A stack of four layers of electrons and holes

Fermions with the Coulomb interaction fill parallel planes, each with density 1/(πr_s²) and a neutralizing background in that plane, with no tunnelling. In Hartree units, we bound the ground-state energy per particle, ε, for d = 20, 40 and 100.

Layer | Height z | Charge | r_s | Flavours | Principal masses
1 | 0 | −1 | 60 | 2 | 2, 18
2 | d | 1 | 60 | 2 | 1
3 | 2d | 1 | 40 | 6 | 5
4 | 3d | −1 | 40 | 4 | 0.5

Bounds on ε are rounded outwards (lower ones down, upper ones up). Gaps and the trial's gain come from the printed numbers.

A layer with ν flavours has kinetic energy at least t = 1/(ν m r_s²), and its Fermi sea has the exchange energy −8/(3π√ν r_s), with m the masses' geometric mean and exchange reduced by the ellipse. From above, each layer is independently a sea, a polarized sea or a crystal (a polarized determinant of Gaussians on a triangular lattice). Let x be its share of the particles.

Layer | Share x | t | Exchange | Best state | Kinetic | Potential
1 | 4/26 | 0.0000231 | −0.00930 | crystal | 0.000556 | −0.01796
2 | 4/26 | 0.000139 | −0.0100 | crystal | 0.00106 | −0.01751
3 | 9/26 | 0.0000208 | −0.00866 | crystal | 0.000778 | −0.02682
4 | 9/26 | 0.000312 | −0.0106 | crystal | 0.00296 | −0.02532
So Σxt = 0.00014 and ε ≤ −0.0219.

From below (Onsager, Lieb–Narnhofer), smear each charge of layer i, and its background, over a ball of radius Rᵢ, and let zᵢⱼ be the layers' distances. By Newton's theorem that can only lower repulsion, and leaves attraction alone if Rᵢ + Rⱼ ≤ zᵢⱼ. The smeared energy is positive, once the self-energies 3x/(5R) are added. A sheet's potential is −2πn|z|, so unsmearing the backgrounds costs xᵢ⟨|zᵢⱼ + h − h′| − zᵢⱼ⟩/r_s,j² for each ordered pair of layers, h and h′ being heights in their balls. Within a layer that's 18xR/(35r_s²). For hollow shells 3/5 and 18/35 become 1/2 and 2/3.

d = 20 | 1 | 2 | 3 | 4
R | 10 | 10 | 10 | 10
R/r_s | 0.17 | 0.17 | 0.25 | 0.25
self-energy | 0.00923 | 0.00923 | 0.02077 | 0.02077
own background | 0.00022 | 0.00022 | 0.00111 | 0.00111
Opposite charges about touch for 1–2 (10 + 10 ≤ 20) and 3–4 (10 + 10 ≤ 20). No two layers' balls overlap. So ε ≥ 0.00014 − 0.06000 − 0.00266, which certifies −0.0626.

d = 40 | 1 | 2 | 3 | 4
R | 20 | 20 | 20 | 20
R/r_s | 0.33 | 0.33 | 0.50 | 0.50
self-energy | 0.00462 | 0.00462 | 0.01038 | 0.01038
own background | 0.00044 | 0.00044 | 0.00223 | 0.00223
Opposite charges about touch for 1–2 (20 + 20 ≤ 40) and 3–4 (20 + 20 ≤ 40). No two layers' balls overlap. So ε ≥ 0.00014 − 0.03000 − 0.00534, which certifies −0.0352.

d = 100 | 1 | 2 | 3 | 4
R | 50 | 50 | 43 | 43
R/r_s | 0.83 | 0.83 | 1.1 | 1.1
self-energy | 0.00185 | 0.00185 | 0.00483 | 0.00483
own background | 0.00110 | 0.00110 | 0.00478 | 0.00478
Opposite charges about touch for 1–2 (50 + 50 ≤ 100). No two layers' balls overlap. So ε ≥ 0.00014 − 0.01336 − 0.01176, which certifies −0.0250.

ε ≥ | d = 20 | d = 40 | d = 100
equal shells | −0.0534 (R = 10) | −0.0318 (R = 20) | −0.0262 (R = 38)
unequal shells | −0.0534 | −0.0318 | −0.0258
unequal balls | −0.0626 | −0.0352 | −0.0250
best gap/0.0220, the trial's gain over Σxt | 143% | 45% | 14%